Testing six moments of three qubits

X, Y, Z are Pauli matrices. Does any state have these means?
  (a) ⟨Z₃⟩ = −0.5, ⟨X₁X₃⟩ = 0.8, ⟨Z₁X₂⟩ = 0.3, ⟨Z₁Z₂⟩ = 0.4, ⟨X₁Y₂Y₃⟩ = −0.3, ⟨Y₁Z₂Y₃⟩ = 0
  (b) ⟨Z₃⟩ = 0, ⟨X₁X₃⟩ = 0, ⟨Z₁X₂⟩ = 0.4, ⟨Z₁Z₂⟩ = −0.9, ⟨X₁Y₂Y₃⟩ = 0.4, ⟨Y₁Z₂Y₃⟩ = 0.1
  (c) ⟨Z₃⟩ = 0.8, ⟨X₁X₃⟩ = 0.1, ⟨Z₁X₂⟩ = −0.9, ⟨Z₁Z₂⟩ = 0.1, ⟨X₁Y₂Y₃⟩ = −0.5, ⟨Y₁Z₂Y₃⟩ = −0.7
  (d) ⟨Z₃⟩ = 0.9, ⟨X₁X₃⟩ = 0.1, ⟨Z₁X₂⟩ = 0.3, ⟨Z₁Z₂⟩ = 0.8, ⟨X₁Y₂Y₃⟩ = −0.3, ⟨Y₁Z₂Y₃⟩ = 0.3

(a) For A = x₁·iY₁ + x₂·X₁Z₂ + x₃·Y₁Y₂ + x₄·Z₁X₃ + x₅·iZ₁Y₃ with real x, every state has ⟨A†A⟩ = xᵀMx ≥ 0. Here Mᵢⱼ is the real part of ⟨Oᵢ†Oⱼ⟩, for the operators O in A:
  M₁₁ = 1; M₁₂ = −⟨Z₁Z₂⟩; M₁₃ = 0; M₁₄ = ⟨X₁X₃⟩; M₁₅ = 0
  M₂₂ = 1; M₂₃ = ⟨Z₁X₂⟩; M₂₄ = 0; M₂₅ = ⟨Y₁Z₂Y₃⟩
  M₃₃ = 1; M₃₄ = 0; M₃₅ = −⟨X₁Y₂Y₃⟩
  M₄₄ = 1; M₄₅ = −⟨Z₃⟩
  M₅₅ = 1
With the given numbers, M = [[1, −0.4, 0, 0.8, 0], [−0.4, 1, 0.3, 0, 0], [0, 0.3, 1, 0, 0.3], [0.8, 0, 0, 1, 0.5], [0, 0, 0.3, 0.5, 1]]. No principal 2 × 2 minor is negative. Completing squares,
  10xᵀMx = (2/5)(5x₁ − 2x₂ + 4x₄)² + (1/10)(3x₂ + 10x₃ + 3x₅)² + (1/90)(16x₂ + 18x₄ + 25x₅)² + (1/17460)(−481x₂ + 194x₅)² − (3335/388)x₂².

The squared forms are independent, so a negative coefficient makes xᵀMx negative for some x, and no state has these means. For example, A = 2iY₁ + X₁Z₂ − Y₁Y₂ − 2Z₁X₃ + iZ₁Y₃ demands 11 − 4⟨Z₁Z₂⟩ − 8⟨X₁X₃⟩ − 2⟨Z₁X₂⟩ + 2⟨Y₁Z₂Y₃⟩ + 2⟨X₁Y₂Y₃⟩ + 4⟨Z₃⟩ ≥ 0, but 11 − 4·0.4 − 8·0.8 − 2·0.3 + 2·(−0.3) + 4·(−0.5) = −0.2.

(b) With the given numbers, M = [[1, 0.9, 0, 0, 0], [0.9, 1, 0.4, 0, 0.1], [0, 0.4, 1, 0, −0.4], [0, 0, 0, 1, 0], [0, 0.1, −0.4, 0, 1]]. Completing squares,
  10xᵀMx = 10x₄² + (1/10)(10x₁ + 9x₂)² + (2/5)(2x₂ + 5x₃ − 2x₅)² + (1/30)(3x₂ + 26x₅)² − (212/15)x₅².

No state has these means: A = 3iY₁ − 3X₁Z₂ + 2Y₁Y₂ + iZ₁Y₃ demands 23 + 18⟨Z₁Z₂⟩ − 12⟨Z₁X₂⟩ − 6⟨Y₁Z₂Y₃⟩ − 4⟨X₁Y₂Y₃⟩ ≥ 0, but 23 + 18·(−0.9) − 12·0.4 − 6·0.1 − 4·0.4 = −0.2.

(c) With the given numbers, M = [[1, −0.1, 0, 0.1, 0], [−0.1, 1, −0.9, 0, −0.7], [0, −0.9, 1, 0, 0.5], [0.1, 0, 0, 1, −0.8], [0, −0.7, 0.5, −0.8, 1]]. Completing squares,
  10xᵀMx = (1/10)(10x₁ − x₂ + x₄)² + (1/10)(−9x₂ + 10x₃ + 5x₅)² + (1/30)(−5x₂ − 16x₄ + 15x₅)² + (1/870)(29x₂ − 77x₄)² − (158/29)x₄².

No state has these means: A = 2X₁Z₂ + Y₁Y₂ + Z₁X₃ + 2iZ₁Y₃ demands 10 + 4⟨Z₁X₂⟩ + 8⟨Y₁Z₂Y₃⟩ − 4⟨X₁Y₂Y₃⟩ − 4⟨Z₃⟩ ≥ 0, but 10 + 4·(−0.9) + 8·(−0.7) − 4·(−0.5) − 4·0.8 = −0.4.

(d) With the given numbers, M = [[1, −0.8, 0, 0.1, 0], [−0.8, 1, 0.3, 0, 0.3], [0, 0.3, 1, 0, 0.3], [0.1, 0, 0, 1, −0.9], [0, 0.3, 0.3, −0.9, 1]]. Completing squares,
  10xᵀMx = (1/10)(10x₁ − 8x₂ + x₄)² + (1/10)(3x₂ + 10x₃ + 3x₅)² + (1/270)(27x₂ + 8x₄ + 21x₅)² + (1/15120)(−433x₄ + 336x₅)² − (2759/1008)x₄².

No state has these means: A = iY₁ + X₁Z₂ − Z₁X₃ − iZ₁Y₃ demands 4 − 2⟨Z₁Z₂⟩ − 2⟨X₁X₃⟩ − 2⟨Y₁Z₂Y₃⟩ − 2⟨Z₃⟩ ≥ 0, but 4 − 2·0.8 − 2·0.1 − 2·0.3 − 2·0.9 = −0.2.